Effective mass along ∇x from the ground state's density, in a triclinic lattice with space group P1

In the infinite continuum, H = −∇² + (∇²√ρ)/√ρ has ground state √ρ, where

ρ = 1 + 0.25 C₁ + 0.1 C₂ − 0.25 C₃ − 0.08 C₄
C₁ = sin x
C₂ = cos y
C₃ = sin z
C₄ = cos(x − y)

The coordinates are the phases of the reciprocal basis vectors, in which ∇² = ∂x² + 0.5∂x∂y + 0.25∂x∂z + 1.25∂y² + 0.75∂y∂z + 1.5∂z². For small k along ∇x the lowest band is φ|k|². Bound φ = m/m*, which is also a mean-field condensate's superfluid fraction at this density.

Bounds are rounded outwards (lower ones down, upper ones up). Percentages come from the printed numbers.

For periodic u, the state √ρ exp(iκ(x + u)) has energy κ²J, where J = ⟨ρ|∇(x + u)|²⟩ is a mean over the cell. The best u is exact to order κ², so φ = min J. Subdividing the cell proves 0.36 ≤ ρ ≤ 1.64, so φ ≥ 0.36. By Cauchy–Schwarz, any conserved current also gives a lower bound. A uniform one gives φ ≥ 1/⟨1/ρ⟩ ≥ 0.92. At fixed x, ρ averages to 1 + 0.25 sin x, so the best u(x) gives the harmonic mean of that, φ ≤ 0.969.

Any u has a residual r = ∇·ρ∇(x + u), and correcting it would lower J by exactly ⟨r (−∇·ρ∇)⁻¹ r⟩. Replacing ρ there by its extremes puts the minimum between J − R/0.36 and J − R/1.64, where R = ⟨r (−∇²)⁻¹ r⟩. These 20 waves are needed, with −∇²f = tf:

wave | t | mean square
f₁ = cos x | 1 | 1/2
f₂ = sin y | 1.25 | 1/2
f₃ = cos z | 1.5 | 1/2
f₄ = sin(x − y) | 1.75 | 1/2
f₅ = sin x | 1 | 1/2
f₆ = cos y | 1.25 | 1/2
f₇ = cos(x − y) | 1.75 | 1/2
f₈ = cos(y − z) | 2 | 1/2
f₉ = sin(x − z) | 2.25 | 1/2
f₁₀ = cos(x + y) | 2.75 | 1/2
f₁₁ = sin(x + z) | 2.75 | 1/2
f₁₂ = cos(x − y + z) | 2.75 | 1/2
f₁₃ = cos(y + z) | 3.5 | 1/2
f₁₄ = cos(x − y − z) | 3.75 | 1/2
f₁₅ = sin 2x | 4 | 1/2
f₁₆ = cos(2x − y) | 4.25 | 1/2
f₁₇ = sin(x − 2y) | 5 | 1/2
f₁₈ = sin 2y | 5 | 1/2
f₁₉ = sin 2z | 6 | 1/2
f₂₀ = sin(2x − 2y) | 7 | 1/2

∇x·∇C₁ = f₁, ∇x·∇C₂ = −0.25 f₂, ∇x·∇C₃ = 0.125 f₃ and ∇x·∇C₄ = −0.75 f₄. So u = 0 has r = 0.25 f₁ − 0.025 f₂ − 0.03125 f₃ + 0.06 f₄ and R = 0.25²×(1/2)/1 + 0.025²×(1/2)/1.25 + 0.03125²×(1/2)/1.5 + 0.06²×(1/2)/1.75 ≈ 0.03285, giving 0.908 ≤ φ ≤ 0.980, which gains nothing from below. Next vary u in f₁, f₂, f₃ and f₄.

−∇·(C₁∇f₁) = f₁₅
−∇·(C₂∇f₁) = (3/8) f₇ + (5/8) f₁₀
−∇·(C₃∇f₁) = −(7/16) f₉ + (9/16) f₁₁
−∇·(C₄∇f₁) = (1/8) f₆ + (7/8) f₁₆
−∇·(C₁∇f₂) = (1/2) f₇ − (3/4) f₁₀
−∇·(C₂∇f₂) = (5/4) f₁₈
−∇·(C₃∇f₂) = (7/16) f₈ − (13/16) f₁₃
−∇·(C₄∇f₂) = (1/8) f₅ − (9/8) f₁₇
−∇·(C₁∇f₃) = (11/16) f₉ + (13/16) f₁₁
−∇·(C₂∇f₃) = (9/16) f₈ + (15/16) f₁₃
−∇·(C₃∇f₃) = (3/2) f₁₉
−∇·(C₄∇f₃) = (5/8) f₁₂ + (7/8) f₁₄
−∇·(C₁∇f₄) = (1/2) f₆ − (5/4) f₁₆
−∇·(C₂∇f₄) = (3/8) f₅ + (11/8) f₁₇
−∇·(C₃∇f₄) = −(3/4) f₁₂ + f₁₄
−∇·(C₄∇f₄) = (7/4) f₂₀

With coefficients c₁, c₂, c₃ and c₄, J = 1 − 0.25 c₁ + 0.025 c₂ + 0.03125 c₃ − 0.06 c₄ + 0.5 c₁² + 0.625 c₂² + 0.75 c₃² + 0.875 c₄². Near its minimum, u = 0.25 f₁ − 0.02 f₂ − 0.02 f₃ + 0.03 f₄ has J ≈ 0.96716 and
r = −0.00125 f₃ + 0.0075 f₄ − 0.001325 f₅ − 0.00125 f₆ − 0.006875 f₇ − 0.0010625 f₈ − 0.02390625 f₉ − 0.019375 f₁₀ + 0.03921875 f₁₁ − 0.006625 f₁₂ + 0.0059375 f₁₃ + 0.0061 f₁₄ − 0.0625 f₁₅ + 0.026875 f₁₆ − 0.002325 f₁₇ + 0.0025 f₁₈ − 0.0075 f₁₉ + 0.0042 f₂₀.
Then R ≈ 0.00111 (its largest parts being 44% from f₁₅, 25% from f₁₁ and 11% from f₉), so 0.9640 ≤ φ ≤ 0.9665. The best u has the symmetry of ∇x·∇ρ, and all such waves up to a cutoff give:

symmetrized waves in u | J ≤ | φ ≥ | φ ≤ | width/(1 − φ) | time
8 with t ≤ 1.75 | 0.9672 | 0.9641 | 0.9665 | 7.0% | 0.9 ms
20 with t ≤ 3.25 | 0.9667 | 0.9648 | 0.9663 | 4.4% | 5 ms
50 with t ≤ 6 | 0.965950 | 0.965861 | 0.965930 | 0.20% | 2 ms
112 with t ≤ 10.5 | 0.9659153 | 0.9659051 | 0.9659131 | 0.023% | 7 ms
248 with t ≤ 18 | 0.96591098 | 0.96591054 | 0.96591088 | 0.0010% | 14 ms

So 1.03529220 ≤ m*/m ≤ 1.03529257. Second order in ρ − 1 gives 1 − 0.03285, which is provably too high, by about 3.6% of 1 − φ. Along ∇y, φ lies in [0.9891, 0.9892], so that direction is lighter. Along ∇z, φ lies in [0.9665, 0.9666], so that direction is lighter.

Changing the modulation gives:

ρ | second order | certified φ
1 + 0.125 C₁ + 0.05 C₂ − 0.125 C₃ − 0.04 C₄ | 0.9918 | [0.9917, 0.9918]
1 + 0.1 C₂ − 0.25 C₃ − 0.08 C₄ | 0.9984 | [0.9983, 0.9984]
1 + 0.25 C₁ − 0.25 C₃ − 0.08 C₄ | 0.9674 | [0.9662, 0.9663]
1 + 0.25 C₁ + 0.1 C₂ − 0.08 C₄ | 0.9675 | [0.9667, 0.9668]
1 + 0.25 C₁ + 0.1 C₂ − 0.25 C₃ | 0.9682 | [0.9670, 0.9671]